The best order of 7 unequal screened charges in a linear harmonic trap

7 classical particles move on the x axis: 4 of kind A (charge q = 1, trap energy 0.5x²), 2 of kind B (charge q = 4, trap energy 2x²) and 1 of kind C (charge q = 9, trap energy 4.5x²). A pair at distance r adds qq′ exp(−r)/r. Find the order in the ground state, and enclose its energy E₀.

Bounds, including the cost of other orders, are rounded outwards (lower ones down, upper ones up), and the closest rival's energy down and its slack up. Percentages come from the printed bounds.

Clusters first. Write each trap energy as kx²/2. The k total 21, so Lagrange's identity bounds the trap energy below by Σ_pairs kk′r²/42, and each pair can be minimized alone.
pair | number | energy | best r | minimum
AA | 6 | (1/42)r² + exp(−r)/r | 2.03 | 0.1628
AB | 8 | (2/21)r² + 4 exp(−r)/r | 2.03 | 0.6513
AC | 4 | (3/14)r² + 9 exp(−r)/r | 2.03 | 1.4653
BB | 1 | (8/21)r² + 16 exp(−r)/r | 2.03 | 2.6050
BC | 2 | (6/7)r² + 36 exp(−r)/r | 2.03 | 5.8613
So E₀ ≥ 26.37. The sum of a triple's three such pair energies has the minimum (certified as below) AAA 0.631 (×4), ABA 1.664 (×12), ACA 3.310 (×6), ABB 4.580 (×4), ACB 8.766 (×8), BCB 17.203 (×1). Each pair lies in 5 triples, and dividing the total by 5 gives E₀ ≥ 29.60. The 35 clusters of 4, divided by 10, give 33.48. The 21 clusters of 5, divided by 10, give 36.56.

In a fixed order each pair energy is convex in x′ − x, so it lies above its tangent at trial positions, a constant force qq′ e⁻ʳ(1 + r)/r². The particles then decouple. With G the net force on one from the others, minimizing kx²/2 − Gx gives E ≥ E_trial − Σ (kx − G)²/(2k) for that whole order. Take AABCBAA at −3.02, −2.35, −1.45, 0, 1.45, 2.35, 3.02. For each later particle, a row gives the distance, the pair energy and the force on that particle.
A₁ | 0.67, 0.7637, 1.904 | 1.57, 0.5301, 0.868 | 3.02, 0.1454, 0.194 | 4.47, 0.0102, 0.013 | 5.37, 0.0009, 0.001 | 6.04, 0.0004, 0.0005
A₂ | 0.9, 1.807, 3.815 | 2.35, 0.3652, 0.521 | 3.8, 0.0235, 0.03 | 4.7, 0.0019, 0.002 | 5.37, 0.0009, 0.001
B₃ | 1.45, 5.8238, 9.84 | 2.9, 0.3036, 0.408 | 3.8, 0.0235, 0.03 | 4.47, 0.0102, 0.013
C₄ | 1.45, 5.8238, 9.84 | 2.35, 0.3652, 0.521 | 3.02, 0.1454, 0.194
B₅ | 0.9, 1.807, 3.815 | 1.57, 0.5301, 0.868
A₆ | 0.67, 0.7637, 1.904
particle | G | kx | slack
A₁ | −2.9805 | −3.02 | 0.00078
A₂ | −2.465 | −2.35 | 0.0066
B₃ | −5.608 | −5.8 | 0.0046
C₄ | 0 | 0 | 0
B₅ | 5.608 | 5.8 | 0.0046
A₆ | 2.465 | 2.35 | 0.0066
A₇ | 2.9805 | 3.02 | 0.00078
The rows' pair energies sum to 1.4507 + 2.1985 + 6.1611 + 6.3344 + 2.3371 + 0.7637, and the trap adds 23.0529. The minimum for AABCBAA is therefore in [42.274, 42.299].

trial for AABCBAA | lower | upper | gap/E₀
equal spacing 1 from −3, matched to the equilibrium | −63 | 51 | 270%
equilibrium rounded to 0.1 | 39.3 | 42.5 | 7.6%
equilibrium rounded to 0.01 | 42.274 | 42.299 | 0.059%
equilibrium rounded to 0.001 | 42.297317 | 42.297328 | 2.6×10⁻⁵%
Measured from the final upper bound, the cluster bounds leave 38%, 30%, 21% and 14%.

The closest rival, AAABCBA, taken at −3.14, −2.51, −1.96, −1.15, 0.26, 1.76, 2.83, has the unbalanced forces −0.063, 0.137, −0.185, 0.151, 0.047, −0.136, 0.05, so it can't go below its energy less its slack, 42.768 − 0.036 = 42.732. Certifying all 54 orders (up to reflection) at their equilibria, in interval arithmetic, took 0.09 s. The table has the lowest 14 and the highest two.
rank | order | spacings | E, at least
1 | AABCBAA | 0.66, 0.91, 1.45, 1.45, 0.91, 0.66 | 42.297324
2 | AAABCBA | 0.64, 0.54, 0.82, 1.41, 1.50, 1.08 | 42.767
3 | AABCABA | 0.66, 0.91, 1.44, 1.05, 0.81, 1.06 | 42.812
4 | AABACBA | 0.66, 0.89, 0.77, 1.02, 1.49, 1.08 | 43.004
5 | AAACBBA | 0.65, 0.57, 1.13, 1.39, 1.14, 1.06 | 43.084
6 | ABACABA | 1.06, 0.81, 1.04, 1.04, 0.81, 1.06 | 43.33
7 | AABBCAA | 0.66, 0.89, 1.10, 1.38, 1.24, 0.69 | 43.33
8 | AAABCAB | 0.64, 0.54, 0.82, 1.40, 1.08, 0.85 | 43.68
9 | ABAACBA | 1.05, 0.76, 0.46, 0.99, 1.49, 1.08 | 43.81
10 | AAAACBB | 0.63, 0.53, 0.50, 1.06, 1.40, 1.20 | 43.85
11 | AABACAB | 0.66, 0.89, 0.77, 1.02, 1.08, 0.85 | 43.92
12 | AABCAAB | 0.66, 0.91, 1.44, 1.01, 0.47, 0.80 | 44.01
13 | AACBABA | 0.69, 1.24, 1.37, 0.74, 0.77, 1.05 | 44.03
14 | AACABBA | 0.69, 1.24, 1.00, 0.73, 1.13, 1.05 | 44.06
53 | BAAAABC | 0.75, 0.42, 0.40, 0.40, 0.67, 1.36 | 50.17
54 | BBAAAAC | 1.15, 0.67, 0.39, 0.38, 0.40, 0.94 | 50.65
The first equilibrium's energy is at most 42.297325. So 42.297324 ≤ E₀ ≤ 42.297325, and the ground state is AABCBAA. Any inequivalent order costs at least 0.46 more, about 1.1% of E₀.